Relaxation of a shock in a biased exclusion process with up to 2 particles a site

A particle hops from a site with a to a neighbour with b at rate u(a)v(b) times 25/26 to the right and 1/26 to the left, where u(1…2) = 3, 1 and v(0…1) = 2, 3. Detailed balance makes minus the generator similar to a symmetric H = Σhᵢ on the infinite chain. Bound Δ, the infimum of its positive spectrum over finite changes to the empty chain, the full chain and the kink that is empty on the left and full on the right.

All bounds are rounded outwards (lower ones down, upper ones up). The percentage width comes from the printed bounds, as does the percentage after “at least”, which is rounded down.

By occupations, minus the generator has these nonzero blocks on one bond:
01 10: [[3,−3], [−75,75]]/13, eigenvalues 0, 6
02 11 20: [[2,−2,0], [−225,234,−9], [0,−50,50]]/26, characteristic polynomial x(169x² − 1859x + 2842), eigenvalues 0, 1.83, 9.17
12 21: [[3,−3], [−75,75]]/26, eigenvalues 0, 3
The largest eigenvalue of any block is at most 46/5. The slowest blocks on two bonds are
001 010 100: [[3,−3,0], [−75,78,−3], [0,−75,75]]/13, eigenvalues 0, 63/13, 93/13
002 011 020 101 110 200: [[2,−2,0,0,0,0], [−225,240,−9,−6,0,0], [0,−50,52,0,−2,0], [0,−150,0,156,−6,0], [0,0,−225,−150,384,−9], [0,0,0,0,−50,50]]/26, eigenvalues 0, 1.81, 1.92, 5.54, 9.71, …
012 021 102 111 120 201 210: [[9,−3,−6,0,0,0,0], [−75,77,0,−2,0,0,0], [−150,0,152,−2,0,0,0], [0,−225,−225,468,−9,−9,0], [0,0,0,−50,53,0,−3], [0,0,0,−50,0,56,−6], [0,0,0,0,−75,−150,225]]/26, eigenvalues 0, 1.79, 2.07, 3.03, 6.03, …
022 112 121 202 211 220: [[2,−2,0,0,0,0], [−225,237,−3,−9,0,0], [0,−75,78,0,−3,0], [0,−50,0,52,−2,0], [0,0,−75,−225,309,−9], [0,0,0,0,−50,50]]/26, eigenvalues 0, 1.78, 1.92, 2.93, 9.32, …
122 212 221: [[3,−3,0], [−75,78,−3], [0,−75,75]]/26, eigenvalues 0, 63/26, 93/26

Upper bounds. A lone particle or hole has the band w(1 − (5/13)cos k), with w = 6 or 3, so Δ ≤ 24/13. A kink's sector has exactly one zero mode, so by min–max the second level of any truncation is at least Δ. The configurations …0022…, …001122…, …0010122…, …002022…, …0012122… give [[2,−2,0,0,0], [−225,243,−6,−9,−3], [0,−150,165,0,0], [0,−50,0,54,0], [0,−75,0,0,87]]/26, whose lowest level is about 0.000546 and whose second is at most 1.99. A droplet, a few particles in the empty chain or holes in the full one, has no zero mode, so its first level counts. It is taken up to translation, at k = 0. Keeping more and more configurations:
sector of | configurations kept | Δ ≤ | seconds, including any abandoned larger truncations
…0022… | 5, 19, 147 | 1.99, 1.811, 1.748 | 0.8
…00122… | 6, 22, 164 | 2.55, 1.825, 1.758 | 0.7
…00200… | 3, 5, 9, 15, 31 | 1.791, 1.790, 1.790, 1.790, 1.790 | 0.05
…002100… | 8, 19, 53, 134, 526 | 1.95, 1.94, 1.94, 1.94, 1.94 | 1
…22022… | 3, 5, 9, 15, 31 | 1.73254, 1.73184, 1.73184, 1.73184, 1.73184 | 0.04
…220122… | 8, 19, 53, 134, 526 | 1.89, 1.89, 1.89, 1.89, 1.89 | 1

Lower bounds. Let εₘ be the least nonzero level of m consecutive terms with open ends. Terms more than 1 apart commute, so their products are ≥ 0, and ‖h‖ ≤ 46/5. Squaring the block and adding its translates, as Knabe did, then gives Δ ≥ (mεₘ − 46/5)/(m − 1). Gosset and Mozgunov's weights j(m + 1 − j) on the terms give (28/27)(ε₆ − 69/70) at m = 6. More flexibly, a semidefinite program makes Σᵢⱼhᵢhⱼ/(m − |i − j|) − γΣhᵢ/m + Y⊗1 − 1⊗Y ≥ 0 on the block, where Y acts on the excited states of m − 1 terms, within each class of strings that they connect. Over all translates Y cancels and only distant products are missing, so H² ≥ γH and Δ ≥ γ.
m | largest matrix | εₘ ≥ | particles in it | Knabe | Gosset–Mozgunov | unknowns in Y | γ | seconds
2 | 7 | 1.775 | 4 | none | none | 5 | 1.634 | 0.04
3 | 19 | 1.755 | 6 | none | none | 57 | 1.7261 | 0.07
4 | 51 | 1.746 | 8 | none | none | 513 | 1.73096 | 0.3
5 | 141 | 1.741 | 10 | none | 0.466 | 4355 | 1.73175 | 20
6 | 393 | 1.739 | 12 | 0.2468 | 0.781 | – | not run | 0.5

What mattered at m = 4. Each version of that inequality is limited by a worst block state (uncertified), whose products at distance 0, 1, … add up to about the best γ, in units of its energy. With Y = 0 it has 16, 46, 30, 8% of its energy on successive terms, whereas Y forces equal shares.
version | % of its energy in the leading parts of h, by particles n on the bond | products by distance | γ
Y = 0 | n = 2: 93, n = 3: 5, n = 1: 2 | 2.034, −0.367, 0.001, ≈0 | 1.667
no products beyond distance 1 | n = 2: 97, n = 1: 2, n = 3: 1 | 2.003, −0.303 | 1.699
full | n = 2: 96, n = 3: 4 | 1.936, −0.208, 0.002, 0.0004 | 1.73096

So 1.73175 ≤ Δ ≤ 1.73184, a width of 0.0052% of the upper bound. The sector of …22022… therefore has a level at least 6.1% below the lone particle's and hole's bands.